Quantum free energy of scalar vibrations on a two-dimensional net with coordination 4 and 6 at T = 1/4

The infinite net has sites A, B, C and D in each cell (r₁,r₂). The bonds are A–A(0,1), A–C, A–C(0,−1), A–D, A–D(0,−1), B–B(0,1), B–C(1,0), B–C(1,−1), B–D, B–D(0,−1), D–D(0,1) and their translates, where a bare letter means cell 0. Each site has one displacement u, with mass 1 on A, B, C and 4 on D and a pinning energy (1/2)u². Bonds have energy ½κ(u − u′)², with κ = 1 on every bond. With ħ and Boltzmann's constant 1, bound W, the excess of the quantum over the classical free energy per mode.

Bounds are rounded outwards (lower ones down, upper ones up), and the gaps between them come from the printed numbers.

W is the mean of g = T ln(sinh y/y), y = 2√x, over the eigenvalues x = ω² of D, the matrix of force constants with each row divided by the mass of its site. As a sum of T ln(1 + x/ν²) over Matsubara frequencies ν, g(x) has derivatives of alternating sign. The absolute entries of D map the site weights (3, 3, 2, 1) to (33, 33, 22, 21/4), at most 11 times as much, so x ≤ 11, and pinning gives x ≥ 1/4.

Each of the two sites A and B has two springs to mass 4 and four springs to mass 1, so Dᵢᵢ = 7 and (D²)ᵢᵢ = 7² + 2×1/4 + 4×1 = 107/2.
Site C has four springs to mass 1, so Dᵢᵢ = 5 and (D²)ᵢᵢ = 5² + 4×1 = 29.
Site D has two springs to mass 4 and four springs to mass 1, so Dᵢᵢ = 7/4 and (D²)ᵢᵢ = (7/4)² + 2×1/16 + 4×1/4 = 67/16.

For k = 0, 1, …, the moments mₖ = ⟨xᵏ⟩ begin 1, 83/16, 2243/64, 67553/256, 2139123/1024, 69593333/4096. The means of (11 − x)xᵏ begin 93/16, 1409/64, 31139/256, 833209/1024, 24528079/4096. Those of (x − 1/4)xᵏ begin 79/16, 135/4, 32655/128, 1035785/512, 33727105/2048, 279006525/2048, and with both factors 329/16, 14865/128, 401035/512, 11847435/2048.

A Gauss, Radau or Lobatto rule replaces the spectrum by a few weighted nodes with the same moments up to order K, fixing none, one or both ends of x's range as nodes. The others are the roots of a polynomial that is orthogonal under the weight which vanishes at those ends. The rule integrates a Hermite interpolant of g, whose remainder has one sign, so rules with a node at 1/4 give lower bounds and the others upper bounds.
K = 1: Lobatto gives (93/172) g(1/4) + (79/172) g(11) ≈ 0.0218 + 0.4648, so W ≥ 0.486.
   Gauss gives g(83/16), so W ≤ 0.587.
K = 2: Radau gives 0.2502 g(1/4) + 0.7498 g(540/79) ≈ 0.010 + 0.540, so W ≥ 0.550.
   Radau gives 0.8059 g(1409/372) + 0.1941 g(11) ≈ 0.3707 + 0.1964, so W ≤ 0.568.
K = 3: Lobatto gives 0.18633 g(1/4) + 0.71175 g(5.6478) + 0.10192 g(11) ≈ 0.0075 + 0.4450 + 0.1031, so W ≥ 0.5556.
   Gauss, from the roots of 16664x² − 168086x + 287925, gives 0.4748 g(2.187) + 0.5252 g(7.900) ≈ 0.1398 + 0.4204, so W ≤ 0.5602.
K = 4: Radau, from the roots of 395112x² − 4516886x + 10459755, gives 0.093621 g(1/4) + 0.45655 g(3.2261) + 0.44983 g(8.2058) ≈ 0.003779 + 0.184855 + 0.370033, so W ≥ 0.55866.
   Radau, from the roots of 1821292x² − 16806793x + 25544270, gives 0.41816 g(1.9189) + 0.54597 g(7.3090) + 0.03587 g(11) ≈ 0.11023 + 0.41305 + 0.03630, so W ≤ 0.55958.

Gaps are relative to the last row's midpoint, W ≈ 0.559, and K = 9 is skipped.
K | W ≥ | W ≤ | gap/W
5 | 0.55892 | 0.55920 | 0.050%
6 | 0.559099 | 0.559165 | 0.012%
7 | 0.559117 | 0.559139 | 0.0039%
8 | 0.5591291 | 0.5591353 | 0.0011%
10 | 0.55913227 | 0.55913275 | 8.6×10⁻⁵%
These rules and 20 exact moments took 0.08 s. The Wigner–Kirkwood series begins 83/96 − 2243/2880 + 67553/45360 − 101863/28800 ≈ −1.962, with growing terms from the second on. At K = 8, knowing only x ≤ 22 gives W ≤ 0.5591371, and having no ceiling W ≤ 0.5591389, which multiply the gap by 1.3 and 1.6. A floor of 0 in place of 1/4 gives W ≥ 0.5591279, which multiplies it by 1.2.

Doubling the mass of every C changes the moments to 1, 73/16, 1879/64, 55369/256, 1720835/1024, …, and K = 10 then gives 0.50065663 ≤ W′ ≤ 0.50065698. The reduced isotopic partition-function ratio r per C has ln r = 4(W − W′)/T, so 0.935604 ≤ ln r ≤ 0.935618, where Bigeleisen and Mayer's first-order formula gives 1.67.